Stark shift of methyl isothiocyanate at 50 kV/cm

Treat methyl isothiocyanate (SMILES CN=C=S) as a rigid rotor with principal axes a, b and c, ignoring nuclear spin. Its calculated dipole (B3LYP/def2-SVPD) is 3.94 D along the a axis and 0.15 D along the b axis. With no angular momentum about the field, a state is a function of the field's direction n = (x, y, z) in the frame (a, b, c). In GHz, with its rounded rotational constants, a coupling of 0.5034 per D·kV/cm and L = −i n×∇ on the unit sphere,

H = 148.7 L_x² + 2.421 L_y² + 2.419 L_z² − 99.2x − 3.8y.

Bound its lowest eigenvalue E, and how well 50 kV/cm orients the dipole. All claims are about this model, not about experiment.

Bounds, including derived ones and any figure marked "at least", are rounded outwards (lower ones down, upper ones up), and the field term's minimum is rounded down. Gaps and percentages come from the printed bounds.

The field term alone gives E ≥ −99.2728. To use the kinetic energy, take Barta's bound E ≥ min Hψ/ψ with ψ = exp(k·n). The linear part of this local energy is (4.84k_x − 99.2)x + (151.119k_y − 3.8)y, when k_z = 0, and the rest is −148.7(n×k)_x² − 2.421(n×k)_y² − 2.419(n×k)_z². Cancelling the linear part, with k ≈ (20.5, 0.0251, 0), proves E ≥ −1018, worse than before. The better choice k = (4.27, 0.0224, 0) has

Hψ/ψ ≈ −78.5332x − 0.4149y − 0.0012x² + 0.4627xy − 44.1054y² − 44.2165z².

Add 44.217(x² + y² + z² − 1), which is zero, and complete the squares:

44.22(x + 0.005233y − 0.8881)² + 0.1104(y − 0.01805)² + 0.0005374z² − 79.0884.

Done in exact fractions, this gives E ≥ −79.089.

From above, k = (4.5, 0.02, 0) has |⟨n⟩| = coth 2|k| − 1/(2|k|) = 0.8888900, with |k| = 4.500044, and energy (0.8888900/4.500044)(2.42·4.5² + 75.5595·0.02² − 99.2·4.5 − 3.8·0.02). Hence E ≤ −78.506.

For a convergent ladder, keep the spherical harmonics up to J, and within the rest replace the field term by its minimum, about −99.2728. That lowers H and leaves only shell J + 1 coupled; higher shells lie above 2.419(J + 2)(J + 3) − 99.2728. At J = 0 the coupled levels solve E = −99.2²/[3(−94.43 − E)] − 3.8²/[3(51.85 − E)], the rest of shell 1 lies at 51.85, and the bound is the least of all these.

J | lower | Ritz (upper) | gap/|E| | time
0 | −122 | 0 | 155% | 4 ms
1 | −114 | −54 | 76% | 5 ms
2 | −102 | −71 | 39% | 7 ms
3 | −88 | −76 | 15% | 10 ms
4 | −79.4 | −78.2 | 1.5% | 8 ms
5 | −78.574 | −78.490 | 0.11% | 10 ms
6 | −78.5273 | −78.5223 | 0.0064% | 10 ms
7 | −78.52502 | −78.52479 | 0.00029% | 20 ms
8 | −78.524932 | −78.524924 | 1.0×10⁻⁵% | 20 ms

So the exponentials miss E by 0.72% from below and 0.024% from above, and the ladder passes them at J = 5 and J = 6. Second-order perturbation theory, −(99.2²/4.84 + 3.8²/151.119)/3 = −678, is too low by at least 590. Harmonic libration about the field, with quanta 21.92 and 22.87, gives half their sum less 99.2728, or −76.88, too high by at least 1.6. Taken alone, the dipole along a gives [−78.517, −78.516] and the dipole along b gives [−0.031860, −0.031859]; their sum is too low by at least 0.022.

E is concave in the field, and its slope against the relative field is −√(99.2² + 3.8²)⟨cos⟩, for the angle between dipole and field. At 49.5 and 50.5 kV/cm it is at least −77.64275 and −79.40768, against at most −78.52492 midway. So (−77.64275 + 78.52492)/0.01 ≤ √(99.2² + 3.8²)⟨cos⟩ ≤ (−78.52492 + 79.40768)/0.01, and for methyl isothiocyanate ⟨cos⟩ lies in [0.88863, 0.88923]. The last Ritz state has ⟨n⟩ = (0.889, 0.004, 0), uncertified, for a dipole along (0.999, 0.038, 0). The next eigenvalue of this H, 4.84 above E without a field, lies in [−37.2954, −37.2942] by the last row's matrices, which is 41.2295 to 41.2308 above it.

Gaps and ratios use the printed bounds unless stated. Intermediate decimals and uncertified values are each rounded from full precision. The comparisons with E use the table's best bounds, which are tighter than the worked exponentials'.